A copper complex with 10 nuclei, in a field

An electron spin 1/2 has H = 100 Sᶻ + Σ A S·I (model values, MHz) with 8 × ¹⁴N (I = 1, A = 24), 1 × ³¹P (I = 1/2, A = 5) and 1 × ⁶³Cu (I = 3/2, A = −30). Bound the lowest energy E at M = Sᶻ + Σ Iᶻ = −15/2, −1/2 and 15/2.

Bounds are rounded outwards (lower ones down, upper ones up), and the pieces' minima and the coefficients in Hψ/ψ are rounded down. Gains and percentages come from the printed bounds.

A star of bonds has no sign problem, so by Perron–Frobenius each group's total spin K is maximal in the lowest state, K = (8, 1/2, 3/2). Give each a piece A S·K + βSᶻ − μm, with m = Sᶻ + Kᶻ. These sum to H − μM if Σβ = 100 + 2μ, and then E ≥ μM + the sum of their minima. Their lower Breit–Rabi levels are −A/4 − μm − ½√(A²(K+½)² + 2Aβm + β²), or AK/2 ± β/2 − μm in the stretched states m = ±(K+½). With μ = 0, β = (86, 14, 0) gives E ≥ −147.397 − 8.684 − 22.500 = −178.581 at every M.

Barta's bound is E ≥ min Hψ/ψ for any ψ > 0, with the off-diagonal elements made negative. View a group as 2K qubits with n up, and take ψ = Π zⁿ. To the diagonal energy, flip-flops add −Σ|A|z(2K − n)/2 with the electron up, and −Σ|A|n/(2z) with it down.

M = −15/2. The basis state Sᶻ = 1/2, Kᶻ = (−8, −1/2, 1/2) gives E ≤ (100 − 24×8 − 5×1/2 − 30×1/2)/2 = −54.75. With μ = −10 the minima are:
  A = 24, β = 122, at m = −11/2: −6 − 55 − ½√(204² − 32208 + 122²) ≥ −138.930
  A = 5, β = −7, at m = 0: −1.25 − ½√(5² + 7²) ≥ −5.552
  A = −30, β = −35, at m = −1: 7.5 − 10 − ½√(60² − 2100 + 35²) ≥ −28.601
So E ≥ −138.930 − 5.552 − 28.601 + 75 = −98.083. With z = (0.33, 0.054, 0.24), Hψ/ψ is at least:
  electron up, Σn = 2: −99.045 + 15.96n₁ + 2.635n₂ − 11.4n₃, least at (0, 0, 2): −121.845
  electron down, Σn = 3: 24.75 − 48.364n₁ − 48.797n₂ − 47.5n₃, least at (2, 1, 0): −120.775
So E ≥ −121.845 by Barta. Diagonalizing 12 states certifies [−94.814, −94.813], with ⟨Kᶻ⟩ ≈ (−6.23, −0.49, −0.85).

M = −1/2. The basis state Sᶻ = −1/2, Kᶻ = (2, −1/2, −3/2) gives E ≤ −(100 + 24×2 − 5×1/2 + 30×3/2)/2 = −95.25. With μ = −5.3 the minima are:
  A = 24, β = 107, at m = 3/2: −6 + 7.95 − ½√(204² + 7704 + 107²) ≥ −121.307
  A = 5, β = −0.6, at m = 0: −1.25 − ½√(5² + 0.6²) ≥ −3.768
  A = −30, β = −17, at m = −2 (stretched): −22.5 + 8.5 − 10.6 ≥ −24.600
So E ≥ −121.307 − 3.768 − 24.600 + 2.65 = −147.025. With z = (1.34, 1, 1), Hψ/ψ is at least:
  electron up, Σn = 9: −329.53 + 28.08n₁ + 5n₂, least at (5, 1, 3): −184.13
  electron down, Σn = 10: 24.75 − 20.956n₁ − 5n₂, least at (10, 0, 0): −184.81
So E ≥ −184.81 by Barta. Diagonalizing 16 states certifies [−146.566, −146.565], with ⟨Kᶻ⟩ ≈ (1.34, −0.45, −1.11).

M = 15/2. The basis state Sᶻ = −1/2, Kᶻ = (8, 1/2, −1/2) gives E ≤ −(100 + 24×8 + 5×1/2 + 30×1/2)/2 = −154.75. With μ = 11 the minima are:
  A = 24, β = 28, at m = 15/2: −6 − 82.5 − ½√(204² + 10080 + 28²) ≥ −203.043
  A = 5, β = 11, at m = 0: −1.25 − ½√(5² + 11²) ≥ −7.292
  A = −30, β = 83, at m = 0: 7.5 − ½√(60² + 83²) ≥ −43.708
So E ≥ −203.043 − 7.292 − 43.708 + 82.5 = −171.543. With z = (7.5, 40, 7.8), Hψ/ψ is at least:
  electron up, Σn = 17: −1915.75 + 102n₁ + 102.5n₂ + 102n₃, least at (16, 0, 1): −181.75
  electron down, Σn = 18: 24.75 − 13.6n₁ − 2.563n₂ + 13.076n₃, least at (16, 1, 1): −182.337
So E ≥ −182.337 by Barta. Diagonalizing 12 states certifies [−165.451, −165.450], with ⟨Kᶻ⟩ ≈ (7.90, 0.50, −0.44).

Each bound's distance from the upper end of E's enclosure, relative to that end's gain below the basis state. The last two bounds optimize a log ψ that is quadratic in the n's:
M | gain | pieces | Barta | quadratic, lower | quadratic, upper
−15/2 | 40.063 | 8.2% | 67% | −96.22 (3.5%) | −94.776 (0.092%)
−1/2 | 51.315 | 0.90% | 75% | −146.597 (0.062%) | −146.565 (<0.01%)
15/2 | 10.7 | 57% | 158% | −167.09 (15%) | −165.417 (0.31%)